Effective mass along ∇x from the ground state's density, in a hexagonal lattice with plane group p6

In the infinite continuum, H = −∇² + (∇²√ρ)/√ρ has ground state √ρ, where

ρ = 1 + 0.2 C₁ − 0.1 C₂ + 0.1 C₃
C₁ = cos x + cos y + cos(x − y)
C₂ = cos(3x − 2y) + cos(2x + y) + cos(x − 3y)
C₃ = cos 3x + cos 3y + cos(3x − 3y)

The coordinates are the phases of the reciprocal basis vectors, in which ∇² = ∂x² + ∂x∂y + ∂y². For small k along ∇x the lowest band is φ|k|². Bound φ = m/m*, which is also a mean-field condensate's superfluid fraction at this density.

Bounds are rounded outwards (lower ones down, upper ones up). Percentages come from the printed numbers.

For periodic u, the state √ρ exp(iκ(x + u)) has energy κ²J, where J = ⟨ρ|∇(x + u)|²⟩ is a mean over the cell. The best u is exact to order κ², so φ = min J. Subdividing the cell proves 0.46 ≤ ρ ≤ 1.61, so φ ≥ 0.46. By Cauchy–Schwarz, any conserved current also gives a lower bound. A uniform one gives φ ≥ 1/⟨1/ρ⟩ ≥ 0.90. At fixed x, ρ averages to 1 + 0.2 cos x + 0.1 cos 3x, so the best u(x) gives the harmonic mean of that, φ ≤ 0.974.

Any u has a residual r = ∇·ρ∇(x + u), and correcting it would lower J by exactly ⟨r (−∇·ρ∇)⁻¹ r⟩. Replacing ρ there by its extremes puts the minimum between J − R/0.46 and J − R/1.61, where R = ⟨r (−∇²)⁻¹ r⟩. These 36 waves are needed, with −∇²f = tf:

wave | t | mean square
f₁ = sin x | 1 | 1/2
f₂ = sin(x − y) | 1 | 1/2
f₃ = sin y | 1 | 1/2
f₄ = sin(3x − 2y) | 7 | 1/2
f₅ = sin(2x + y) | 7 | 1/2
f₆ = sin(x − 3y) | 7 | 1/2
f₇ = sin 3x | 9 | 1/2
f₈ = sin(3x − 3y) | 9 | 1/2
f₉ = sin 3y | 9 | 1/2
f₁₀ = sin(2x − y) | 3 | 1/2
f₁₁ = sin(x + y) | 3 | 1/2
f₁₂ = sin(x − 2y) | 3 | 1/2
f₁₃ = sin 2x | 4 | 1/2
f₁₄ = sin(2x − 2y) | 4 | 1/2
f₁₅ = sin 2y | 4 | 1/2
f₁₆ = sin(3x − y) | 7 | 1/2
f₁₇ = sin(2x − 3y) | 7 | 1/2
f₁₈ = sin(x + 2y) | 7 | 1/2
f₁₉ = sin(4x − 2y) | 12 | 1/2
f₂₀ = sin(2x + 2y) | 12 | 1/2
f₂₁ = sin(2x − 4y) | 12 | 1/2
f₂₂ = sin(4x − y) | 13 | 1/2
f₂₃ = sin(4x − 3y) | 13 | 1/2
f₂₄ = sin(3x + y) | 13 | 1/2
f₂₅ = sin(3x − 4y) | 13 | 1/2
f₂₆ = sin(x + 3y) | 13 | 1/2
f₂₇ = sin(x − 4y) | 13 | 1/2
f₂₈ = sin 4x | 16 | 1/2
f₂₉ = sin(4x − 4y) | 16 | 1/2
f₃₀ = sin 4y | 16 | 1/2
f₃₁ = sin(2x + 3y) | 19 | 1/2
f₃₂ = sin(6x − 3y) | 27 | 1/2
f₃₃ = sin(3x + 3y) | 27 | 1/2
f₃₄ = sin(6x − 2y) | 28 | 1/2
f₃₅ = sin(5x + y) | 31 | 1/2
f₃₆ = sin 6x | 36 | 1/2

∇x·∇C₁ = −f₁ − 0.5 f₂ − 0.5 f₃, ∇x·∇C₂ = −2 f₄ − 2.5 f₅ + 0.5 f₆ and ∇x·∇C₃ = −3 f₇ − 1.5 f₈ − 1.5 f₉. So u = 0 has r = −0.2 f₁ − 0.1 f₂ − 0.1 f₃ + 0.2 f₄ + 0.25 f₅ − 0.05 f₆ − 0.3 f₇ − 0.15 f₈ − 0.15 f₉ and R = 0.2²×(1/2)/1 + 0.1²×(1/2)/1 + 0.1²×(1/2)/1 + 0.2²×(1/2)/7 + 0.25²×(1/2)/7 + 0.05²×(1/2)/7 + 0.3²×(1/2)/9 + 0.15²×(1/2)/9 + 0.15²×(1/2)/9 ≈ 0.04500, giving 0.902 ≤ φ ≤ 0.973. Next vary u in f₁, f₂, f₃ and f₇.

−∇·(C₁∇f₁) = (1/4) f₂ + (1/4) f₃ + (3/4) f₁₀ + (3/4) f₁₁ + f₁₃
−∇·(C₂∇f₁) = (3/4) f₉ + (3/4) f₁₁ + (1/2) f₁₄ + (1/4) f₁₇ + (3/2) f₁₉ + (7/4) f₂₄
−∇·(C₃∇f₁) = −(1/4) f₆ + f₁₃ + (1/4) f₁₇ + (5/4) f₂₃ + (5/4) f₂₆ + 2 f₂₈
−∇·(C₁∇f₂) = (1/4) f₁ − (1/4) f₃ + (3/4) f₁₀ + (3/4) f₁₂ + f₁₄
−∇·(C₂∇f₂) = (3/4) f₇ + (3/4) f₁₀ − (1/2) f₁₅ − (1/4) f₁₈ + (3/2) f₂₁ + (7/4) f₂₃
−∇·(C₃∇f₂) = (1/4) f₅ + f₁₄ − (1/4) f₁₈ + (5/4) f₂₂ + (5/4) f₂₇ + 2 f₂₉
−∇·(C₁∇f₃) = (1/4) f₁ − (1/4) f₂ + (3/4) f₁₁ − (3/4) f₁₂ + f₁₅
−∇·(C₂∇f₃) = −(3/4) f₈ − (3/4) f₁₂ + (1/2) f₁₃ + (1/4) f₁₆ + (3/2) f₂₀ − (7/4) f₂₇
−∇·(C₃∇f₃) = −(1/4) f₄ + f₁₅ + (1/4) f₁₆ + (5/4) f₂₄ − (5/4) f₂₅ + 2 f₃₀
−∇·(C₁∇f₇) = (15/4) f₅ + 3 f₁₃ + (15/4) f₁₆ + (21/4) f₂₂ + (21/4) f₂₄ + 6 f₂₈
−∇·(C₂∇f₇) = (3/4) f₂ + (3/2) f₁₅ + (15/4) f₂₃ + (21/4) f₃₁ + (15/2) f₃₄ + (33/4) f₃₅
−∇·(C₃∇f₇) = (9/4) f₈ + (9/4) f₉ + (27/4) f₃₂ + (27/4) f₃₃ + 9 f₃₆

With coefficients c₁, c₂, c₃ and c₇, J = 1 + 0.2 c₁ + 0.1 c₂ + 0.1 c₃ + 0.3 c₇ + 0.5 c₁² + 0.05 c₁c₂ + 0.05 c₁c₃ + 0.5 c₂² − 0.05 c₂c₃ − 0.075 c₂c₇ + 0.5 c₃² + 4.5 c₇². Near its minimum, u = −0.19 f₁ − 0.1 f₂ − 0.1 f₃ − 0.03 f₇ has J ≈ 0.9663 and
r = 0.00225 f₂ + 0.0045 f₃ + 0.1975 f₄ + 0.275 f₅ − 0.05475 f₆ − 0.0375 f₇ − 0.13575 f₈ − 0.1575 f₉ + 0.036 f₁₀ + 0.02925 f₁₁ + 0.0075 f₁₂ + 0.07 f₁₃ + 0.0205 f₁₄ + 0.0305 f₁₅ + 0.0225 f₁₆ − 0.0285 f₁₉ − 0.015 f₂₀ − 0.015 f₂₁ + 0.044 f₂₂ − 0.005 f₂₃ + 0.01075 f₂₄ − 0.0125 f₂₅ + 0.02375 f₂₆ + 0.03 f₂₇ + 0.074 f₂₈ + 0.02 f₂₉ + 0.02 f₃₀ − 0.01575 f₃₁ + 0.02025 f₃₂ + 0.02025 f₃₃ − 0.0225 f₃₄ − 0.02475 f₃₅ + 0.027 f₃₆.
Then R ≈ 0.0125 (its largest parts being 43% from f₅, 22% from f₄ and 11% from f₉), so 0.939 ≤ φ ≤ 0.959. The best u has the symmetry of ∇x·∇ρ, and all such waves up to a cutoff give:

symmetrized waves in u | J ≤ | φ ≥ | φ ≤ | width/(1 − φ) | time
18 with t ≤ 9 | 0.9539 | 0.9512 | 0.9531 | 4.0% | 0.6 ms
42 with t ≤ 21 | 0.95286 | 0.95214 | 0.95265 | 1.1% | 5 ms
93 with t ≤ 49 | 0.952474 | 0.952452 | 0.952468 | 0.034% | 0.9 ms
210 with t ≤ 112 | 0.95246198 | 0.95246171 | 0.95246190 | 0.00040% | 7 ms

So 1.04991076 ≤ m*/m ≤ 1.04991098. Second order in ρ − 1 gives 1 − 0.04500, which is provably too high, by about 5.3% of 1 − φ.

Changing the modulation gives:

ρ | second order | certified φ
1 + 0.1 C₁ − 0.05 C₂ + 0.05 C₃ | 0.9888 | [0.9885, 0.9886]
1 − 0.1 C₂ + 0.1 C₃ | 0.9850 | [0.9846, 0.9847]
1 + 0.2 C₁ + 0.1 C₃ | 0.9625 | [0.9618, 0.9619]
1 + 0.2 C₁ − 0.1 C₂ | 0.9625 | [0.9627, 0.9628]